Density-matrix bounds for the chloromethyl cation (H₂CCl⁺) as the orbital space grows

The model geometry is planar C2v, with these bond lengths in Å: C–Cl 1.59; each C–H 1.10. Angle: H1–C–H2 121°. H(M) is the Coulomb Hamiltonian of 10 electrons in the 5 highest filled orbitals of restricted Hartree–Fock/def2-SVP and the first M − 5 of their MP2 natural virtual orbitals, with 7 inner orbitals (5 a₁, 1 b₁, 1 b₂) kept full. This finite model is defined by its integrals in double precision, and its lower bounds say nothing about the continuum.

Orbitals (C2v labels; main atomic weights; outer means beyond the valence shells):
1 (a₁): σ(C–H); C 2s 34%, H 1s 25%, Cl 3s 21%
2 (b₂): σ(C–H); C 2p 58%, H 1s 28%
3 (a₁): σ(C–Cl); Cl 3p 46%, C 2p 32%
4 (b₁): π(C–Cl); Cl 3p 80%, C 2p 19%
5 (b₂): on Cl; Cl 3p 86%, H 1s 10%
6 (b₁): π*(C–Cl); C 2p 71%, Cl 3p 18%, non-valence 11%
7 (a₁): σ*(C–Cl); Cl 3p 36%, C 2p 28%, non-valence 18%
8 (b₂): partly outer
9 (b₂): partly outer C p
10 (a₁): σ*(C–H); H 1s 52%, C 2s 25%, non-valence 14%

E(M) is its lowest singlet eigenvalue, in millihartree (mEh) from the Hartree–Fock determinant Φ, at −497.9926 hartree. How tight are the lower bounds at M = 6, 7, 8, 9 and 10, and does a bound for one space hold in the next?

Energy bounds are rounded outwards (lower ones down, upper ones up), and the tabulated MP2, CCSD and CCSD(T) energies towards E. The gaps and percentages that follow come from the printed numbers, and are rounded up where marked ≤.

⟨H⟩ is linear in the one- and two-electron density matrices (the moments), so its minimum under conditions that every state obeys is a lower bound, here certified in interval arithmetic. The minimizing moments are called the optimum. With annihilators a, occupations n = a†a and their total N, ⟨B†B⟩ ≥ 0 for any linear combination B of monomials aa (D), a†a† (Q) or a†a (G). For aaa (T1) or a†aa (T2), the three-electron terms cancel in ⟨B†B + BB†⟩ ≥ 0. The moments are spin-invariant, and obey the sum rules ⟨X(N − 10)⟩ = ⟨XS_z⟩ = 0 for X = 1 or a†a.

The MP2 occupations of orbitals 6 to 10 are 0.036, 0.027, 0.016, 0.011, 0.011. Full CI gives the trial states Ψ, which are numerically exact.
M | determinants | totally symmetric singlet functions | distinct moments | E ≤
6 | C(6,5)² = 36 | 9 | 120 | −16.2807
7 | C(7,5)² = 441 | 60 | 209 | −43.4644
8 | C(8,5)² = 3,136 | 326 | 337 | −59.926
9 | C(9,5)² = 15,876 | 1,408 | 534 | −75.638
10 | C(10,5)² = 63,504 | 5,068 | 806 | −98.351

Lower bounds, each with its gap over the correlation energy −E(M) and its seconds:
M | DQ | DQG | DQG+T1 | DQG+T1+T2
6 | −16.2808 (≤ 0.00062%, 0.04) | −16.2808 (≤ 0.00062%, 0.09) | −16.2808 (≤ 0.00062%, 0.1) | −16.2808 (≤ 0.00062%, 0.4)
7 | −141.5 (226%, 0.07) | −45.126 (3.8%, 0.1) | −44.528 (2.4%, 0.3) | −43.5261 (0.14%, 1.2)
8 | −288 (381%, 0.1) | −67.63 (13%, 0.3) | −64.00 (6.8%, 0.5) | −60.156 (0.38%, 2.6)
9 | −510 (574%, 0.2) | −88.48 (17%, 0.4) | −80.97 (7.0%, 0.9) | −75.942 (0.40%, 7.0)
10 | −921 (836%, 0.5) | −123.1 (25%, 0.8) | −107.96 (9.8%, 2.0) | −98.856 (0.51%, 17)
At M = 6 there are only two holes, for which Q is exact.

At M = 7 (moments are uncertified), the DQG optimum violates T1, for example on orbitals 1 [σ(C–H)], 3 [σ(C–Cl)], 4 [π(C–Cl)], 6 [π*(C–Cl)] and 7 [σ*(C–Cl)]. Take B₁ = a₄↑a₁↓a₁↑, B₂ = a₇↑a₆↑a₃↓ and B₃ = a₆↓a₆↑a₄↑, with {B₁†, B₂} = 0 (braces are anticommutators).
rounded mean of | Ψ | DQG
{B₁†, B₁} = n₁↑n₁↓n₄↑ + (1−n₁↑)(1−n₁↓)(1−n₄↑) = 1 − n₁↑ − n₁↓ − n₄↑ + n₁↑n₁↓ + n₁↑n₄↑ + n₁↓n₄↑ | 0.9783 | 0.9771
{B₂†, B₂} = n₃↓n₆↑n₇↑ + (1−n₃↓)(1−n₆↑)(1−n₇↑) | 0.0060 | 0.0061
{B₃†, B₃} = n₄↑n₆↑n₆↓ + (1−n₄↑)(1−n₆↑)(1−n₆↓) | 0.0030 | 0.0023
{B₁†, B₃} = [n₄↑ + (1−n₄↑)]a†₁↑a†₁↓a₆↓a₆↑ = a†₁↑a†₁↓a₆↓a₆↑ | −0.0342 | −0.0376
{B₂†, B₃} = [n₆↑ + (1−n₆↑)]a†₃↓a†₇↑a₆↓a₄↑ = a†₃↓a†₇↑a₆↓a₄↑ | −0.0027 | −0.0031
For B = B₁ + 9B₂ + 19B₃, the last column gives ⟨B†B + BB†⟩ = 0.9771 + 81×0.0061 + 361×0.0023 − 38×0.0376 − 342×0.0031 = −0.1875, against 0.3243 in Ψ. Alone, this 3×3 block gives E ≥ −45.091, closing 2.1% of the gap.

At M = 7, the DQG optimum violates T2, for example on orbitals 3 [σ(C–Cl)], 4 [π(C–Cl)], 6 [π*(C–Cl)] and 7 [σ*(C–Cl)]. Take B₁ = a†₇↓a₇↑a₆↑ and B₂ = a†₄↓a₇↑a₃↑.
rounded mean of | Ψ | DQG
{B₁†, B₁} = n₆↑n₇↑(1−n₇↓) + (1−n₆↑)(1−n₇↑)n₇↓ = n₇↓ + n₆↑n₇↑ − n₆↑n₇↓ − n₇↑n₇↓ | 0.0062 | 0.0055
{B₂†, B₂} = n₃↑(1−n₄↓)n₇↑ + (1−n₃↑)n₄↓(1−n₇↑) | 0.0015 | 0.0008
{B₁†, B₂} = [n₇↑ + (1−n₇↑)]a†₄↓a†₆↑a₇↓a₃↑ = a†₄↓a†₆↑a₇↓a₃↑ | −0.0027 | −0.0031
In the last column the cross term's size exceeds the Cauchy–Schwarz limit √(0.0055×0.0008) = 0.0021. For B = B₁ + 2B₂, ⟨B†B + BB†⟩ = 0.0055 + 4×0.0008 − 4×0.0031 = −0.0037, against 0.0014 in Ψ. Alone, this 2×2 block gives E ≥ −45.046, closing 4.8% of the gap.

At M = 8, the DQG optimum violates T1, for example on orbitals 2 [σ(C–H)], 3 [σ(C–Cl)], 5 [on Cl] and 8 [partly outer]. Take B₁ = a₅↑a₂↓a₂↑, B₂ = a₅↑a₃↓a₃↑ and B₃ = a₈↓a₈↑a₅↑.
rounded mean of | Ψ | DQG
{B₁†, B₁} = n₂↑n₂↓n₅↑ + (1−n₂↑)(1−n₂↓)(1−n₅↑) = 1 − n₂↑ − n₂↓ − n₅↑ + n₂↑n₂↓ + n₂↑n₅↑ + n₂↓n₅↑ | 0.9932 | 0.9918
{B₂†, B₂} = n₃↑n₃↓n₅↑ + (1−n₃↑)(1−n₃↓)(1−n₅↑) | 0.9767 | 0.9774
{B₃†, B₃} = n₅↑n₈↑n₈↓ + (1−n₅↑)(1−n₈↑)(1−n₈↓) | 0.0023 | 0.0019
{B₁†, B₂} = [n₅↑ + (1−n₅↑)]a†₂↑a†₂↓a₃↓a₃↑ = a†₂↑a†₂↓a₃↓a₃↑ | 0.0015 | 0.0027
{B₁†, B₃} = [n₅↑ + (1−n₅↑)]a†₂↑a†₂↓a₈↓a₈↑ = a†₂↑a†₂↓a₈↓a₈↑ | −0.0281 | −0.0426
{B₂†, B₃} = [n₅↑ + (1−n₅↑)]a†₃↑a†₃↓a₈↓a₈↑ = a†₃↑a†₃↓a₈↓a₈↑ | −0.0251 | −0.0404
For B = B₁ + B₂ + 17B₃, the last column gives ⟨B†B + BB†⟩ = 0.9918 + 0.9774 + 289×0.0019 + 2×0.0027 − 34×0.0426 − 34×0.0404 = −0.2983, against 0.8288 in Ψ. Alone, this 3×3 block gives E ≥ −67.48, closing 1.9% of the gap.

At M = 8, the DQG optimum violates T2, for example on orbitals 3 [σ(C–Cl)], 5 [on Cl], 7 [σ*(C–Cl)] and 8 [partly outer]. Take B₁ = a†₈↓a₈↑a₃↑ and B₂ = a†₇↓a₈↑a₅↑.
rounded mean of | Ψ | DQG
{B₁†, B₁} = n₃↑n₈↑(1−n₈↓) + (1−n₃↑)(1−n₈↑)n₈↓ = n₈↓ + n₃↑n₈↑ − n₃↑n₈↓ − n₈↑n₈↓ | 0.0030 | 0.0014
{B₂†, B₂} = n₅↑(1−n₇↓)n₈↑ + (1−n₅↑)n₇↓(1−n₈↑) | 0.0027 | 0.0001
{B₁†, B₂} = −[n₈↑ + (1−n₈↑)]a†₃↑a†₇↓a₈↓a₅↑ = −a†₃↑a†₇↓a₈↓a₅↑ | 0.0011 | 0.0022
In the last column the cross term's size exceeds the Cauchy–Schwarz limit √(0.0014×0.0001) = 0.0004. For B = B₁ − B₂, ⟨B†B + BB†⟩ = 0.0014 + 0.0001 − 2×0.0022 = −0.0029, against 0.0035 in Ψ. Alone, this 2×2 block gives E ≥ −67.30, closing 4.3% of the gap.

The best bounds enclose the fall in E at each step. The last two columns name the first trial state that lies below the smaller space's lower bound.
step | at least | at most | undercuts DQG | undercuts DQ
6 → 7 | −16.2808 − (−43.4644) = 27.1836 | −16.2807 − (−43.5261) = 27.2454 | M = 7 | M = 7
7 → 8 | −43.5261 − (−59.926) = 16.3999 | −43.4644 − (−60.156) = 16.6916 | M = 8 | none here
8 → 9 | −60.156 − (−75.638) = 15.482 | −59.926 − (−75.942) = 16.016 | M = 9 | none here
9 → 10 | −75.942 − (−98.351) = 22.409 | −75.638 − (−98.856) = 23.218 | M = 10 | none here
So a bound does not carry over: the best one for M = 6, 7, 8 or 9 is provably false in the next space.

Floating-point approximations, and the side of E(M) on which the bounds put them:
M | MP2 | CCSD | CCSD(T)
6 | −10.7 above | −16.2807 undecided | −16.2807 undecided
7 | −34.6 above | −42.77 above | −43.271 above
8 | −51.8 above | −58.87 above | −59.71 above
9 | −66.5 above | −74.44 above | −75.35 above
10 | −84.3 above | −96.91 above | −97.99 above
With all 30 virtual orbitals, MP2 gives −213.3.